A four-state model of the C1–C2 π bond order in the pentadienyl cation, bounded by hand

The pentadienyl cation, C₅H₇⁺, is the planar all-trans zigzag CH₂–CH–CH–CH–CH₂, numbered 1 to 5 in that order. Its chain bonds lie in the yz plane at ±30° to +y, with the even atoms towards +z, and all its angles are 120°. Its bonds, and their symmetric copies, are C1–C2 = 1.37, C2–C3 = 1.42 and C–H = 1.09 Å. Take the Coulomb Hamiltonian Ĥ of 4 π electrons (32 more are frozen) in 5 orbitals: π₁² π₂² of Hartree–Fock (RHF) in cc-pVDZ, and the 3 virtual π combinations closest to the STO-3G space. A is the C1–C2 π bond order, ½(u†v + v†u) summed over spin, for their atomic p_x orbitals u and v, averaged over its C₂v images. Atomic orbitals are the valence STO-3G functions, projected on the active orbitals and Löwdin-orthogonalized.

Keep only the RHF determinant Φ and the normalized parts π₂² → π₃² of ĤΦ, π₁ → π₃ of AΦ and π₁² → π₃² of ĤΦ. In that order, rounding defines a finite model. With rows separated by semicolons, the energy above Φ's, in 0.01 Eh, is
H = [0, 6, 0, 7; 6, 51, −9, 11; 0, −9, 36, 2; 7, 11, 2, 66],
and A = 0.8186 + 0.01B, with
B = [0, 0, 19, 0; 0, −49, 0, 0; 19, 0, −16, 19; 0, 0, 19, −32].
Enclose ⟨B⟩ in the lowest eigenvector ψ of H, whose eigenvalue is E₀. Bounds are rounded outwards.

The bounds on s² and 2sΔ, and the second proof's energy U, are rounded up before they are used. Widths and the percentage come from the printed numbers.

Without its first row and column, H has Gershgorin discs that start at 51 − 9 − 11 = 31, 36 − 9 − 2 = 25 and 66 − 11 − 2 = 53. By interlacing, its second eigenvalue is at least β = 25. The discs of B give −54 ≤ B ≤ 22. A trial vector with mean energy U and variance σ² is within an angle of ψ whose sine s obeys s² ≤ σ²/(σ² + (β − U)²). If B has mean b and variance Δ² in it, splitting ψ along and across it gives b − 2sΔ − s²(b + 54) ≤ ⟨B⟩ ≤ b + 2sΔ + s²(22 − b).

Φ itself has U = b = 0, σ² = 6² + 7² = 85 and Δ² = 19² = 361. So s² ≤ 85/(85 + 25²) ≈ 0.120, 2sΔ ≤ 13.2, and ⟨B⟩ lies in [−20, 16].

First-order perturbation theory gives (1, −6/51, 0/36, −7/66), and 20 times that rounds to v = (20, −2, 0, −2). Then v·v = 408, Hv = (−26, −4, 14, −14) and Bv = (0, 98, 342, 64), so U = −484/408 ≈ −1.18627, σ² = 1084/408 − U² ≈ 1.2496, b = −324/408 ≈ −0.794 and Δ² = 130664/408 − b² ≈ 319.6. So s² ≤ 1.2496/(1.2496 + 26.186²) ≈ 0.00182, 2sΔ ≤ 1.53, and ⟨B⟩ lies in [−2.5, 0.8].

Correcting each entry but the first by its residual over H_ii − U gives (20, −2 + 6.4/52.2, −14/37.2, −2 + 16.4/67.2), and 5 times that rounds to v = (100, −9, −2, −9). Then v·v = 10166, Hv = (−117, 60, −9, 3) and Bv = (−38, 441, 1761, 250), so U = −12249/10166 ≈ −1.204899, σ² = 17379/10166 − U² ≈ 0.25774, b = −13541/10166 ≈ −1.332 and Δ² = 3359546/10166 − b² ≈ 328.7. So s² ≤ 0.25774/(0.25774 + 26.205²) ≈ 0.000376, 2sΔ ≤ 0.704, and ⟨B⟩ lies in [−2.1, −0.6].

A second proof needs no gap. If H + λB − L is positive, its mean in ψ gives λ⟨B⟩ ≥ L − E₀ ≥ L − U, with U = −1.2048 from the last v. Each L is just under the lowest eigenvalue of H + λB, found numerically, at the best of 12 round λ of each sign. For λ = 0.02 and L = −1.2418 that matrix is [1.2418, 6, 0.38, 7; 6, 51.2618, −9, 11; 0.38, −9, 36.9218, 2.38; 7, 11, 2.38, 66.6018]. Eliminating from the last row up, exactly but shown rounded, leaves [0.50608, 4.84388, 0.12986; 4.84388, 49.44503, −9.39308; 0.12986, −9.39308, 36.83675], then [0.50563, 4.87699; 4.87699, 47.04987], and finally 0.50563 − 4.87699²/47.04987 ≈ 0.0001. All pivots are positive, so ⟨B⟩ ≥ (−1.2418 + 1.2048)/0.02 = −1.85.

For λ = −0.02 and L = −1.1861 that matrix is [1.1861, 6, −0.38, 7; 6, 53.1661, −9, 11; −0.38, −9, 37.5061, 1.62; 7, 11, 1.62, 67.8261]. Eliminating from the last row up, exactly but shown rounded, leaves [0.46366, 4.86474, −0.54719; 4.86474, 51.38213, −9.26273; −0.54719, −9.26273, 37.46741], then [0.45567, 4.72947; 4.72947, 49.09218], and finally 0.45567 − 4.72947²/49.09218 ≈ 4×10⁻⁵. All pivots are positive, so ⟨B⟩ ≤ (−1.1861 + 1.2048)/(−0.02) = −0.935.

The second proof's interval is 1.6 times narrower than the first proof's best. Together they put ⟨B⟩ in [−1.85, −0.935], and this model's ⟨A⟩ in [0.8001, 0.80925]. Diagonalization (uncertified) gives E₀ = −1.2100, a second eigenvalue of 30.5 against β = 25, and ⟨B⟩ = −1.389, of whose size the width is 66%. With all ¹A₁ states of these orbitals, ⟨A⟩ would be 0.779; the bounds cover neither the truncation nor the rounding.